Casimir bounds for Fe₁₆ as a 16-site fragment of the simple cubic lattice

All 16 sites are Fe³⁺ (s = 5/2). H = Σ J Sᵢ·Sⱼ over 21 bonds (model values, cm⁻¹):
J = 20 on the path 2–3–…–6, 1–4, 2–7, 3–8, 3–11, 4–12, 5–9, 5–13, 6–10, 7–8, 9–10, 11–12, 11–14, 12–13, 12–15, 13–16, 14–15, 15–16
Bound E₀, the lowest of its 2.8×10¹² energies, by splitting H into solvable pieces.

Bounds, including those in the coupled state's steps, are rounded outwards (lower ones down, upper ones up). Gaps, the slack and its shares come from the printed numbers.

If H is a sum of pieces, E₀ is at least the sum of their lowest eigenvalues. S(A) sums the spins on the sites A, so S(A)² = Σ s(s+1) + 2Σ Sᵢ·Sⱼ. Two such spins of sizes a and b, coupled to c (written a ⊗ b → c), have S(A)·S(B) = [c(c+1) − a(a+1) − b(b+1)]/2. Images are under the 8 symmetries generated by (6 9) and (2 6)(3 5)(7 10)(8 9)(11 13)(14 16).

Minimizing each bond, E₀ ≥ −21×20×(5/2)×(5/2 + 1) = −3675. That would need S₃·S(2,4,8,11) = −4×8.75 = −35, below its minimum −27.5.

A star is a site with some of its neighbours. A linear program shares the couplings among stars:
  20 S₄·S(1,3,5,12) ≥ −20×(5/2)×(10 + 1) = −550
  20 S₁₁·S(3,12,14) ≥ −20×(5/2)×(15/2 + 1) = −425; likewise S₁₃·S(5,12,16)
  20 S₁₅·S(12,14,16) ≥ −20×(5/2)×(15/2 + 1) = −425
  20 S₂·S(3,7) ≥ −20×(5/2)×(5 + 1) = −300; likewise S₆·S(5,10), S₈·S(3,7) and S₉·S(5,10)
So E₀ ≥ −550 − 2×425 − 425 − 4×300 = −3025. Bicliques such as S(2,8)·S(3,7) gain nothing.

Any state's mean energy bounds E₀ from above. A collinear state with 2, 4, 6, 8, 9, 11, 13, 15 down satisfies every bond and gives −21×125 = −2625. In a coupled state Sᵢ acts as gᵢS(A) (projection theorem), with g = 1 at first. Joining A to B adds the energy K times the product S(A)·S(B), where K = Σ J gᵢgⱼ over the bonds between them:
  Align S(1,12,14,16) to 10: g = 1/4.
  Align S(2,8) to 5: g = 1/2.
  Align S(4,11) to 5: g = 1/2.
  Align S(6,9) to 5: g = 1/2.
  S(2,8) with S₇, 5 ⊗ 5/2 → 5/2: product (8.75 − 30 − 8.75)/2 = −15, K = 2×20×(1/2) = 20, energy −300; g scales by (30 − 15)/8.75 = 12/7 and −5/7.
  S(2,7,8) with S(4,11), 5/2 ⊗ 5 → 15/2: product (63.75 − 8.75 − 30)/2 = 12.5, K = 0, energy 0; g scales by (8.75 + 12.5)/63.75 = 1/3 and 2/3.
  S(6,9) with S₁₀, 5 ⊗ 5/2 → 5/2: product (8.75 − 30 − 8.75)/2 = −15, K = 2×20×(1/2) = 20, energy −300; g scales by (30 − 15)/8.75 = 12/7 and −5/7.
  S(6,9,10) with S₁₃, 5/2 ⊗ 5/2 → 5: product (30 − 8.75 − 8.75)/2 = 6.25, K = 0, energy 0; g scales by 1/2 and 1/2.
  S(1,12,14,16) with S₁₅, 10 ⊗ 5/2 → 15/2: product (63.75 − 110 − 8.75)/2 = −27.5, K = 3×20×(1/4) = 15, energy −412.5; g scales by (110 − 27.5)/63.75 = 22/17 and −5/17.
  S(1,12,14,15,16) with S₅, 15/2 ⊗ 5/2 → 10: product (110 − 63.75 − 8.75)/2 = 18.75, K = 0, energy 0; g scales by (63.75 + 18.75)/110 = 3/4 and 1/4.
  S(2,4,7,8,11) with S₃, 15/2 ⊗ 5/2 → 5: product (30 − 63.75 − 8.75)/2 = −21.25, K = 2×20×(2/7) + 2×20×(1/3) = 520/21, energy −11050/21; g scales by (63.75 − 21.25)/30 = 17/12 and −5/12.
  S(2,3,4,7,8,11) with S(6,9,10,13), 5 ⊗ 5 → 10: product (110 − 30 − 30)/2 = 25, K = 0, energy 0; g scales by 1/2 and 1/2.
  S(1,5,12,14,15,16) with S(2,3,4,6…11,13), 10 ⊗ 10 → 0: product (0 − 110 − 110)/2 = −110, K = 4×20×(17/72)×(33/136) + 20×(17/72)×(1/4) + 2×20×(3/14)×(1/4) + 20×(1/4)×(1/4) + 2×20×(33/136)×(1/4) > 11.58321, energy < −1274.15.
So E₀ ≤ −2×300 − 412.5 − 11050/21 − 1274.15 < −2812.8, with S = 0.

method | certified E₀ | relative gap to −2909.1
21 bonds | ≥ −3675.0 | 26%
+ 64 stars | ≥ −3025.0 | 4.0%
+ 6 bicliques | ≥ −3025.0 | 4.0%
+ mixtures of S(A)², S(B)², S(A)·S(B) on pairs, ≤ 6 connected sites, stars or bicliques (0.8 s) | ≥ −3025.0 | 4.0%
SDP, ⟨O†O⟩ ≥ 0 for O linear in the spins (52 moments, <0.1 s) | ≥ −3675.1 | 26%
SDP, O quadratic (2383 moments, 7 s) | ≥ −2913.1 | 0.14%
collinear | ≤ −2625.0 | 9.8%
coupled | ≤ −2812.8 | 3.3%
matrix-product state (80 multiplets kept, S = 0, 3 s) | ≤ −2909.1 | 0

Uncertified ⟨Sᵢ·Sⱼ⟩, averaged over images, in the matrix-product state (coupled state in brackets): −7.25 (−6.30) on 1–4, −6.87 (−5.98) on 2–3, −7.41 (−7.50) on 2–7, −6.37 (−6.79) on 3–4, −6.52 (−6.98) on 3–11, −6.53 (−6.30) on 4–12, −6.75 (−6.49) on 11–12, −7.20 (−6.49) on 11–14, −6.70 (−6.88) on 12–15, −7.08 (−6.88) on 14–15. The last split's slack, −2909.1 + 3025 = 115.9, divides among its pieces by how far their means in that state (from unrounded correlations) exceed their minima:
piece | mean | minimum | share with images
20 S₂·S(3,7) | −285.7 | −300 | 49%
20 S₁₁·S(3,12,14) | −409.3 | −425 | 27%
20 S₄·S(1,3,5,12) | −530.6 | −550 | 17%
20 S₁₅·S(12,14,16) | −417.1 | −425 | 7%